A ground-state mean from energy bounds: a compass model in a field on an infinite strip of fused hexagons

Each site has a spin ½ with Pauli matrices X, Y, Z, and a string is a product of these. H is the sum of h over all shifts of the site numbers by multiples of 4. Its ground-state energy is e₀ for each copy of h. Enclose ⟨O⟩ in any ground state that those shifts leave unchanged, for
  (a) h = −4Z₁Z₂ − 4X₁X₃ − 4X₂X₄ − 2Y₃Y₅ − 2Y₄Y₆ − X₁ − X₂ − X₃ − X₄
    O = X₄
  (b) h = −2Y₁Y₂ − 2Z₁Z₃ − 2X₂X₄ − 2X₃X₅ − 2Z₄Z₆ − Z₁ − Z₂ − Z₃ − Z₄
    O = Z₂

Bounds are rounded outwards (lower ones down, upper ones up). Percentages come from the rounded numbers as printed.

(a) For an upper bound, start from the uniform mixture with X₁ = X₂ = X₃ = X₂X₄ = 1, repeated every four sites. With c = cos θ and s = sin θ, U = exp(iθG/2) has U†PU = cP + i·sPG if P anticommutes with G. Apply U, with all its repeats, in turn for
  G = Z₁Y₂, c₁ = 12/13, s₁ = 5/13
  G = Y₃Z₅, c₂ = 40/41, s₂ = −9/41
  G = Y₄Z₆, c₃ = 40/41, s₃ = −9/41
Only products of the fixed strings have nonzero means in the starting state, so ⟨Z₁Z₂⟩ = s₁ = 5/13, ⟨X₁X₃⟩ = c₁c₂² = 19200/21853, ⟨X₂X₄⟩ = c₁c₃² = 19200/21853, ⟨Y₃Y₅⟩ = −c₁s₂ = 108/533, ⟨Y₄Y₆⟩ = −c₁s₃ = 108/533, ⟨X₁⟩ = c₁c₂ = 480/533, ⟨X₂⟩ = c₁c₃ = 480/533, ⟨X₃⟩ = c₂ = 40/41, ⟨X₄⟩ = c₃ = 40/41. This gives ⟨h⟩ = −4·(5/13) − 4·(19200/21853) − 4·(19200/21853) − 2·(108/533) − 2·(108/533) − 480/533 − 480/533 − 40/41 − 40/41 ≤ −13.1300.

From here on, consider only states that H's shifts leave unchanged, so that a string and its shifts have the same mean. If K = h + λO has ⟨K⟩ ≥ L in every such state, then in a ground state λ⟨O⟩ is at least L minus the trial energy.

For λ = 1, K = −4Z₁Z₂ − 4X₁X₃ − 4X₂X₄ − 2Y₃Y₅ − 2Y₄Y₆ − X₁ − X₂ − X₃. On any set of mutually anticommuting strings P, Σ⟨P⟩² ≤ 1, because the operator Σ⟨P⟩P has the mean Σ⟨P⟩² and squares to that same number. These inequalities can be added with weights. The weighted sets
  1 × {Y₃Y₅, X₃}
  1 × {Y₃Y₅, Z₅Z₆, X₅}
  1 × {Y₄Y₆, Z₅Z₆, X₆}
  4 × {Y₃Y₅, Z₅Z₆, X₅X₇}
  4 × {Y₄Y₆, Z₅Z₆, X₆X₈}
add up to 10⟨Z₁Z₂⟩² + 4⟨X₁X₃⟩² + 4⟨X₂X₄⟩² + 6⟨Y₃Y₅⟩² + 5⟨Y₄Y₆⟩² + ⟨X₁⟩² + ⟨X₂⟩² + ⟨X₃⟩² ≤ 11. By Cauchy–Schwarz, with each squared coupling divided by its coefficient in that sum,
  ⟨K⟩² ≤ 11·(16/10 + 16/4 + 16/4 + 4/6 + 4/5 + 1 + 1 + 1) = 2321/15,
so ⟨O⟩ ≥ (−√(2321/15) + 13.13) ≥ 0.690.

From above we keep the trivial ⟨O⟩ ≤ 1.

Hence 0.690 ≤ ⟨O⟩ ≤ 1.000, which is 16% of [−1, 1]. Numerically (uncertified, on a ring of 12 sites) ⟨O⟩ ≈ 0.979.

(b) For an upper bound, start from the state with Z₁ = Z₂ = Z₃ = Z₄ = 1, repeated every four sites. Apply U, with all its repeats, in turn for
  G = Y₃X₅, c₁ = 24/25, s₁ = −7/25
  G = X₂Y₄, c₂ = 24/25, s₂ = −7/25
  G = X₁Y₂, c₃ = 24/25, s₃ = 7/25
Then ⟨Y₁Y₂⟩ = c₁s₃ = 168/625, ⟨Z₁Z₃⟩ = c₁²c₃ = 13824/15625, ⟨X₂X₄⟩ = −s₂c₃ = 168/625, ⟨X₃X₅⟩ = −s₁ = 7/25, ⟨Z₄Z₆⟩ = c₂²c₃ = 13824/15625, ⟨Z₁⟩ = c₁c₃ = 576/625, ⟨Z₂⟩ = c₂c₃ = 576/625, ⟨Z₃⟩ = c₁ = 24/25, ⟨Z₄⟩ = c₂ = 24/25. This gives ⟨h⟩ = −2·(168/625) − 2·(13824/15625) − 2·(168/625) − 2·(7/25) − 2·(13824/15625) − 576/625 − 576/625 − 24/25 − 24/25 ≤ −8.9373.

For λ = 1, K = −2Y₁Y₂ − 2Z₁Z₃ − 2X₂X₄ − 2X₃X₅ − 2Z₄Z₆ − Z₁ − Z₃ − Z₄. The weighted sets
  1 × {X₂X₄, Z₄}
  1 × {X₃X₅, Z₃}
  1 × {X₃X₅, Y₅Y₆, Z₅}
  2 × {X₃X₅, Y₅Y₆, Z₅Z₇}
  2 × {Z₄Z₆, Y₅Y₆, X₆X₈}
add up to 5⟨Y₁Y₂⟩² + 2⟨Z₁Z₃⟩² + 3⟨X₂X₄⟩² + 4⟨X₃X₅⟩² + 2⟨Z₄Z₆⟩² + ⟨Z₁⟩² + ⟨Z₃⟩² + ⟨Z₄⟩² ≤ 7. By Cauchy–Schwarz,
  ⟨K⟩² ≤ 7·(4/5 + 4/2 + 4/3 + 4/4 + 4/2 + 1 + 1 + 1) = 1064/15,
so ⟨O⟩ ≥ (−√(1064/15) + 8.9373) ≥ 0.515.

For λ = −4, K = −2Y₁Y₂ − 2Z₁Z₃ − 2X₂X₄ − 2X₃X₅ − 2Z₄Z₆ − Z₁ − 5Z₂ − Z₃ − Z₄. The weighted sets
  5 × {Y₁Y₂, X₂X₄, Z₂}
  1 × {X₂X₄, Z₄}
  1 × {X₃X₅, Z₃}
  1 × {X₃X₅, Y₅Y₆, Z₅}
  2 × {X₃X₅, Y₅Y₆, Z₅Z₇}
  2 × {Z₄Z₆, Y₅Y₆, X₆X₈}
add up to 10⟨Y₁Y₂⟩² + 2⟨Z₁Z₃⟩² + 8⟨X₂X₄⟩² + 4⟨X₃X₅⟩² + 2⟨Z₄Z₆⟩² + ⟨Z₁⟩² + 5⟨Z₂⟩² + ⟨Z₃⟩² + ⟨Z₄⟩² ≤ 12. By Cauchy–Schwarz,
  ⟨K⟩² ≤ 12·(4/10 + 4/2 + 4/8 + 4/4 + 4/2 + 1 + 25/5 + 1 + 1) = 834/5,
so ⟨O⟩ ≤ (√(834/5) − 8.9373)/4 ≤ 0.995.

Hence 0.515 ≤ ⟨O⟩ ≤ 0.995, which is 24% of [−1, 1]. Numerically ⟨O⟩ ≈ 0.896.